The best order of 7 unequal screened charges in a linear harmonic trap

7 classical particles move on the x axis: 1 of kind A (charge q = 1, trap energy 0.5x²), 2 of kind B (charge q = 4, trap energy 0.5x²), 1 of kind C (charge q = 6, trap energy 0.5x²) and 3 of kind D (charge q = 9, trap energy 0.5x²). A pair at distance r adds qq′ exp(−r)/r. Find the order in the ground state, and enclose its energy E₀.

Bounds, including the cost of other orders, are rounded outwards (lower ones down, upper ones up), and the closest rival's energy down and its slack up. Percentages come from the printed bounds.

Clusters first. Write each trap energy as kx²/2. The k total 7, so Lagrange's identity bounds the trap energy below by Σ_pairs kk′r²/14, and each pair can be minimized alone.
pair | number | energy | best r | minimum
AB | 2 | (1/14)r² + 4 exp(−r)/r | 2.166 | 0.5468
AC | 1 | (1/14)r² + 6 exp(−r)/r | 2.367 | 0.6379
AD | 3 | (1/14)r² + 9 exp(−r)/r | 2.577 | 0.7398
BB | 1 | (1/14)r² + 16 exp(−r)/r | 2.892 | 0.9043
BC | 2 | (1/14)r² + 24 exp(−r)/r | 3.124 | 1.0350
BD | 6 | (1/14)r² + 36 exp(−r)/r | 3.364 | 1.1786
CD | 3 | (1/14)r² + 54 exp(−r)/r | 3.611 | 1.3355
DD | 3 | (1/14)r² + 81 exp(−r)/r | 3.866 | 1.5063
So E₀ ≥ 22.52. The sum of a triple's three such pair energies has the minimum (certified as below) BAB 2.244 (×1), BAC 2.462 (×2), BAD 2.705 (×6), CAD 2.943 (×3), DAD 3.207 (×3), BBC 3.993 (×1), BBD 4.318 (×3), CBD 4.633 (×6), DBD 4.975 (×6), DCD 5.682 (×3), DDD 6.473 (×1). Each pair lies in 5 triples, and dividing the total by 5 gives E₀ ≥ 27.99. The 35 clusters of 4, divided by 10, give 34.34. The 21 clusters of 5, divided by 10, give 39.79.

In a fixed order each pair energy is convex in x′ − x, so it lies above its tangent at trial positions, a constant force qq′ e⁻ʳ(1 + r)/r². The particles then decouple. With G the net force on one from the others, minimizing kx²/2 − Gx gives E ≥ E_trial − Σ (kx − G)²/(2k) for that whole order. Take DCBABDD at −4.62, −2.46, −0.95, −0.08, 0.78, 2.48, 4.84. For each later particle, a row gives the distance, the pair energy and the force on that particle.
D₁ | 2.16, 2.883, 4.218 | 3.67, 0.25, 0.318 | 4.54, 0.021, 0.026 | 5.4, 0.03, 0.036 | 7.1, 0.009, 0.011 | 9.46, 0.001, 0.001
C₂ | 1.51, 3.511, 5.836 | 2.38, 0.233, 0.331 | 3.24, 0.29, 0.38 | 4.94, 0.078, 0.094 | 7.3, 0.005, 0.006
B₃ | 0.87, 1.926, 4.14 | 1.73, 1.64, 2.587 | 3.43, 0.34, 0.439 | 5.79, 0.019, 0.022
A₄ | 0.86, 1.968, 4.257 | 2.56, 0.272, 0.378 | 4.92, 0.013, 0.016
B₅ | 1.7, 3.869, 6.144 | 4.06, 0.153, 0.191
D₆ | 2.36, 3.241, 4.614
particle | G | kx | slack
D₁ | −4.61 | −4.62 | 5.00×10⁻⁵
C₂ | −2.429 | −2.46 | 0.000481
B₃ | −1.034 | −0.95 | 0.00353
A₄ | −0.154 | −0.08 | 0.00274
B₅ | 0.925 | 0.78 | 0.0105
D₆ | 2.452 | 2.48 | 0.000392
D₇ | 4.85 | 4.84 | 5.00×10⁻⁵
The rows' pair energies sum to 3.194 + 4.117 + 3.925 + 2.253 + 4.022 + 3.241, and the trap adds 29.245. The minimum for DCBABDD is therefore in [49.979, 49.998].

trial for DCBABDD | lower | upper | gap/E₀
equal spacing 1.6 from −4.8, matched to the equilibrium | −208 | 63 | 542%
equilibrium rounded to 0.1 | 49.0 | 50.1 | 2.2%
equilibrium rounded to 0.01 | 49.979 | 49.998 | 0.038%
equilibrium rounded to 0.001 | 49.99636 | 49.99664 | 0.00056%
Measured from the final upper bound, the cluster bounds leave 55%, 44%, 31% and 20%.

The closest rival, DCBBADD, taken at −4.71, −2.56, −1.06, 0.2, 1.06, 2.35, 4.72, has the unbalanced forces 0.014, −0.014, 0.069, −0.145, 0.103, −0.066, 0.039, so it can't go below its energy less its slack, 50.295 − 0.022 = 50.273. Certifying all 210 orders (up to reflection) at their equilibria, in interval arithmetic, took 0.8 s. The table has the lowest 14 and the highest two.
rank | order | spacings | E, at least
1 | DCBABDD | 2.16, 1.51, 0.87, 0.87, 1.70, 2.36 | 49.99662
2 | DCBBADD | 2.15, 1.50, 1.26, 0.87, 1.29, 2.38 | 50.295
3 | DCABBDD | 2.17, 1.11, 0.85, 1.25, 1.69, 2.35 | 50.490
4 | DBCABDD | 1.97, 1.50, 1.02, 0.88, 1.70, 2.36 | 50.548
5 | DBBACDD | 1.97, 1.33, 0.88, 1.01, 1.88, 2.35 | 50.744
6 | DBCBADD | 1.96, 1.49, 1.42, 0.86, 1.28, 2.37 | 50.944
7 | DBBCADD | 1.96, 1.32, 1.42, 1.01, 1.30, 2.37 | 51.09
8 | DBDABCD | 1.96, 1.68, 1.18, 0.89, 1.50, 2.15 | 51.15
9 | DBBADCD | 1.97, 1.33, 0.89, 1.18, 1.87, 2.14 | 51.35
10 | DBACBDD | 1.98, 0.96, 0.98, 1.42, 1.69, 2.34 | 51.42
11 | DBABCDD | 1.98, 0.95, 0.84, 1.41, 1.87, 2.34 | 51.51
12 | CDBABDD | 2.12, 1.70, 0.87, 0.86, 1.69, 2.36 | 51.67
13 | DBCADBD | 1.96, 1.49, 1.04, 1.20, 1.68, 1.96 | 51.78
14 | DBDBACD | 1.95, 1.67, 1.60, 0.85, 1.11, 2.16 | 51.85
209 | ACDDDBB | 1.00, 1.80, 1.93, 1.92, 1.61, 1.47 | 68.95
210 | ABDDDCB | 0.87, 1.60, 1.93, 1.92, 1.80, 1.63 | 69.21
The first equilibrium's energy is at most 49.99663. So 49.99662 ≤ E₀ ≤ 49.99663, and the ground state is DCBABDD. Any inequivalent order costs at least 0.29 more, about 0.58% of E₀.